Slowest relaxation of a stirred mixture of 3 species

N particles react by
2A ⇌ A + B, k = 1 forward, 1 back
A + B ⇌ 2B, k = 1 forward, 1 back
2B ⇌ 2C, k = 1 forward, 1 back
at rates k·nn′/N, or k·n(n − 1)/N for like reactants. Bound the master equation's least nonzero decay rate Δ, over all compositions, as N → ∞.

All bounds are rounded outwards (lower ones down, upper ones up). The percentage width comes from the printed bounds.

Write dp/dt = −Hp/N. Detailed balance holds at A:B:C = 1:1:1, so H is similar to a sum of positive terms hᵢⱼ, one for each pair of particles. Two particles: H = [[2,−1,0,0], [−2,2,−2,0], [0,−1,4,−2], [0,0,−2,2]] on AA,AB,BB,CC; and H = 0 on any other pair. So a pair term has norm at most 5.71.

Upper bounds. The fractions obey a′ = −a² + b², b′ = a² − 3b² + 2c², c′ = 2b² − 2c². Near an equilibrium, linear observables are eigenfunctions up to an error of order 1/√N, so each nonzero eigenvalue x of the linearized dynamics is at least Δ. Its matrix is minus the Jacobian. For example, by composition A:B:C,
1:1:1 has [[2,−2,0], [−2,6,−4], [0,−4,4]]/3, x(3x² − 12x + 8) = 0, so Δ ≤ (6 − 2√3)/3 ≤ 0.8453.

Lower bounds. H² sums products of pair terms that coincide (≥ 0), share one particle (T) or are disjoint (R ≥ 0). If T + tR ≥ κH for n particles and some fixed t, averaging over the n-subsets of N particles gives T + tR(n − 3)/(N − 3) ≥ κH(N − 2)/(n − 2). For large N the left side is at most H², so Δ ≥ κ/(n − 2). For n = 3, κ is the least generalized eigenvalue away from the zero mode. On the classes of connected states on which H acts:
AAA,AAB,ABB,ACC,BBB,BCC: H = [[6,−2,0,0,0,0], [−6,6,−4,0,0,0], [0,−4,8,−2,−6,0], [0,0,−2,2,0,0], [0,0,−2,0,12,−2], [0,0,0,0,−6,2]], T = [[30,−16,6,0,0,0], [−48,42,−36,4,18,0], [18,−36,58,−8,−84,8], [0,4,−8,0,12,0], [0,6,−28,4,102,−16], [0,0,8,0,−48,8]], κ⁵ − 19κ⁴ + 104κ³ − 112κ² − 240κ + 128 = 0, κ = −1.251
AAC,ABC,BBC,CCC: H = [[2,−1,0,0], [−2,2,−2,0], [0,−1,4,−6], [0,0,−2,6]], T = [[0,0,0,0], [0,0,0,0], [0,0,8,−24], [0,0,−8,24]], κ²(κ − 4) = 0, κ = 0
That proves nothing.
For n = 4, t = 1, κ is the least generalized eigenvalue away from the zero mode. On the classes of connected states on which H acts:
the 9 states connected to AAAA: κ = 0.8735
AAAC,AABC,ABBC,ACCC,BBBC,BCCC: H = [[6,−2,0,0,0,0], [−6,6,−4,0,0,0], [0,−4,8,−6,−6,0], [0,0,−2,6,0,0], [0,0,−2,0,12,−6], [0,0,0,0,−6,6]], T + R = [[30,−16,6,0,0,0], [−48,42,−36,12,18,0], [18,−36,66,−48,−84,24], [0,4,−16,24,12,0], [0,6,−28,12,126,−72], [0,0,8,0,−72,48]], κ⁵ − 27κ⁴ + 256κ³ − 1032κ² + 1680κ − 832 = 0, κ = 0.8648
So Δ ≥ 0.432.

Lower bounds on Δ as n grows. Knabe's version uses only the n-particle gap ε and the pair term's norm, and the other columns are κ/(n − 2):
n | largest matrix | gap ε of H ≥ | Knabe (ε − 5.71)/(n − 2) | t = 0 | t = 1 | t = 100 | seconds
3 | 6 | 1.122 | none | fails (≈ −1.3) | fails (≈ −1.3) | fails (≈ −1.3) | 0.02
4 | 9 | 2.207 | none | fails (≈ −0.20) | 0.432 | 0.432 | 0.02
5 | 12 | 3.073 | none | 0.345 | 0.592 | 0.831 | 0.03
7 | 20 | 4.825 | none | 0.512 | 0.713 | 0.8421 | 0.03
10 | 36 | 7.403 | 0.211 | 0.559 | 0.770 | 0.8437 | 0.04
15 | 72 | 11.64 | 0.456 | 0.595 | 0.799 | 0.84441 | 0.06
25 | 182 | 20.1 | 0.625 | 0.625 | 0.819 | 0.84481 | 0.3

So 0.84481 ≤ Δ ≤ 0.8453, a width of 0.058% of the upper bound. A worst state (uncertified) at n = 25, t = 100 has mean composition 35:32:33%, against 33:33:33% (100% in all before rounding) for the best equilibrium above.